Classical Heisenberg spins on the hcp lattice, with J₁, J₁′, J₂ and J₄

The infinite hcp lattice consists of the integer points (x, y, z) with x − y ≡ 0 mod 3 for even z and x − y ≡ 1 mod 3 for odd z, with metric R² = x² + xy + y² + 2z². Each site has a classical unit vector S in three dimensions, and H = Σ J Sᵢ·Sⱼ, counting each pair once, with couplings labelled by symmetry class.

class | R² | example | pairs per site
1 | 3 | (0,0,0) to (1,1,0), Δz = 0 | 3
1′ | 3 | (0,0,0) to (1,0,1), Δz = ±1 | 3
2 | 6 | (0,0,0) to (0,2,1) | 3
4 | 9 | (0,0,0) to (2,1,1), Δz = ±1 | 6

Bound the ground-state energy per site, E₀, for (J₁, J₁′, J₂, J₄) = (−6, 1, −2, 3), (8, −2, 3, −1), (5, 4, −3, 3) and (10, 6, 3, 6).

The Luttinger–Tisza method relaxes |S| = 1 on every site to ⟨|S|²⟩ = 1 on average. The energy is then a quadratic form in Fourier modes, so E₀ ≥ min λ(k), where λ is the lowest eigenvalue of Λ = ½ Σ J e^(ik·r), summed over the separations r from one sublattice to another. Here k·r = ux + vy + wz, and the sublattices are those of (0,0,0) and (1,0,1). The nonzero upper entries are
Λ₁₁ = Λ₂₂ = J₁(cos(2u−v) + cos(u+v) + cos(u−2v))
Λ₁₂ = (1/2)J₁′(e^(i(u+w)) + e^(i(u−w)) + e^(i(−v+w)) + e^(i(−v−w)) + e^(i(−u+v+w)) + e^(i(−u+v−w))) + (1/2)J₂(e^(i(2u−2v+w)) + e^(i(2u−2v−w)) + e^(i(2v+w)) + e^(i(2v−w)) + e^(i(−2u+w)) + e^(i(−2u−w))) + (1/2)J₄(e^(i(3u−v+w)) + e^(i(3u−v−w)) + e^(i(2u+v+w)) + e^(i(2u+v−w)) + e^(i(u−3v+w)) + e^(i(u−3v−w)) + e^(i(−u−2v+w)) + e^(i(−u−2v−w)) + e^(i(−2u+3v+w)) + e^(i(−2u+3v−w)) + e^(i(−3u+2v+w)) + e^(i(−3u+2v−w)))

Symmetric points of the zone, with some exact eigenvalues, are:
k₁ = (0°, 0°, 0°): 3J₁ − 3J₁′ − 3J₂ − 6J₄, 3J₁ + 3J₁′ + 3J₂ + 6J₄
k₂ = (0°, 0°, 90°): 3J₁ (×2)
k₃ = (120°, 0°, 0°): −3J₁/2 (×2)
k₄ = (60°, −60°, 0°): 3J₂ − J₁ − J₁′ − 2J₄, J₁′ + 2J₄ − J₁ − 3J₂
k₅ = (120°, 0°, 90°): −3J₁/2 (×2)
k₆ = (120°, 60°, 90°): −J₁ (×2)

For (−6, 1, −2, 3), in terms of each class's mean C = ⟨Sᵢ·Sⱼ⟩, the energy per site is E = −18C₁ + 3C₁′ − 6C₂ + 18C₄ ≥ −45. A squared sum of the spins a, b, c, … of a cluster is never negative, and averaging it over the cluster's symmetry images constrains these means. Brackets give the classes of its pairs.
On the right triangle a (0,0,0), b (2,1,1), c (0,2,1) [bc in class 1; ac in 2; ab in 4], ⟨|a + 2b − c|²⟩ = 6 − 4C₁ − 2C₂ + 4C₄, so L₁ = 3 − 2C₁ − C₂ + 2C₄ ≥ 0. So E + 33 = 6L₁ + 6(1 − C₁) + 3(1 + C₁′) + 6(1 + C₄) ≥ 0.
In floating point, λ = −33, −18, 9, −7, 9, 6 at the symmetric points. The least found is −33, at k₁.
Collinear spins at azimuth k·r + φ on the site at r (one φ for each sublattice), with k = (0°, 0°, 0°), φ = (0°, 180°), all at polar angle 90° (as whenever none is given), have C = (1, −1, −1, −1) and E = −33. So E₀ = −33. Relative to the size of the upper bound, the gaps were 36% (bonds) and 0 (squares). The lower bound used only ⟨|S|²⟩ = 1, so it holds for every mode. The uniform mode has eigenvalue −3, so at magnetization M, E ≥ −33 + 30M², and a field h ≥ 60, which adds −hM, saturates the spins.

For (8, −2, 3, −1), E = 24C₁ − 6C₁′ + 9C₂ − 6C₄ ≥ −45.
On the rectangle a (2,−1,0), b (0,0,0), c (2,1,1), d (0,2,1) [ab, cd in 1; ac, bd in 2; ad, bc in 4], ⟨|a + b + c + d|²⟩ = 4 + 4C₁ + 4C₂ + 4C₄, so L₂ = 1 + C₁ + C₂ + C₄ ≥ 0.
On the tetrahedron a (0,0,0), b (1,1,0), c (−1,2,0), d (0,−1,1) [ab, ac, bc in 1; ad in 1′; bd, cd in 4], ⟨|a + b + c − d|²⟩ = 4 + 6C₁ − 2C₁′ − 4C₄, so L₃ = 2 + 3C₁ − C₁′ − 2C₄ ≥ 0. So E + 21 = 6L₂ + 6L₃ + 3(1 + C₂) ≥ 0.
Here λ = 21, 24, −12, −21, −12, −8 at the symmetric points. The least found is −21, at k₄.
Collinear spins with k = (60°, −60°, 0°), φ = (0°, −60°) have C = (−1/3, 1/3, −1, 1/3) and E = −21. So E₀ = −21. The gaps were 114% (bonds) and 0 (squares).

For (5, 4, −3, 3), E = 15C₁ + 12C₁′ − 9C₂ + 18C₄ ≥ −54.
On the sites of L₂, ⟨|b + c − a − d|²⟩ = 4 − 4C₁ − 4C₂ + 4C₄, so L₄ = 1 − C₁ − C₂ + C₄ ≥ 0.
On the square a (0,0,0), b (1,1,0), c (−1,1,1), d (0,2,1) [ab, cd in 1; ac, bd in 1′; ad, bc in 2], ⟨|a − b + c − d|²⟩ = 4 − 4C₁ + 4C₁′ − 4C₂, so L₅ = 1 − C₁ + C₁′ − C₂ ≥ 0.
On the sites of L₃, ⟨|a + b + c + d|²⟩ = 4 + 6C₁ + 2C₁′ + 4C₄, so L₆ = 2 + 3C₁ + C₁′ + 2C₄ ≥ 0. So E + 24 = 3L₄ + (9/2)L₅ + (15/2)L₆ + (3/2)(1 − C₂) ≥ 0.
Here λ = −6, 15, −15/2, −24, −15/2, −5 at the symmetric points. The least found is −24, at k₄.
Collinear spins with k = (−60°, 60°, 0°), φ = (0°, −120°) have C = (−1/3, −1/3, 1, −1/3) and E = −24. So E₀ = −24. The gaps were 125% (bonds) and 0 (squares).

For (10, 6, 3, 6), E = 30C₁ + 18C₁′ + 9C₂ + 36C₄ ≥ −93.
On (0,0,0), (−1,2,0), (2,1,1) [ab in 1; ac, bc in 4], ⟨|a + b + 2c|²⟩ = 6 + 2C₁ + 8C₄, so L₇ = 3 + C₁ + 4C₄ ≥ 0.
On a (0,0,0), b (1,1,0), c (−1,2,0), d (0,−1,1), e (1,0,1) [ab, ac, bc, de in 1; ad, ae, be in 1′; ce in 2; bd, cd in 4], ⟨|a + b + c + 2d + e|²⟩ = 8 + 10C₁ + 8C₁′ + 2C₂ + 8C₄, so L₈ = 4 + 5C₁ + 4C₁′ + C₂ + 4C₄ ≥ 0. So E + 33 = (9/2)L₂ + 3L₇ + (9/2)L₈ + (3/2)(1 + C₄) ≥ 0.
Here λ = −33, 30, −15, −19, −15, −10 at the symmetric points. The least found is −33, at k₁.
Collinear spins with k = (0°, 0°, 0°), φ = (0°, 180°) have C = (1, −1, −1, −1) and E = −33. So E₀ = −33. The gaps were 182% (bonds) and 0 (squares).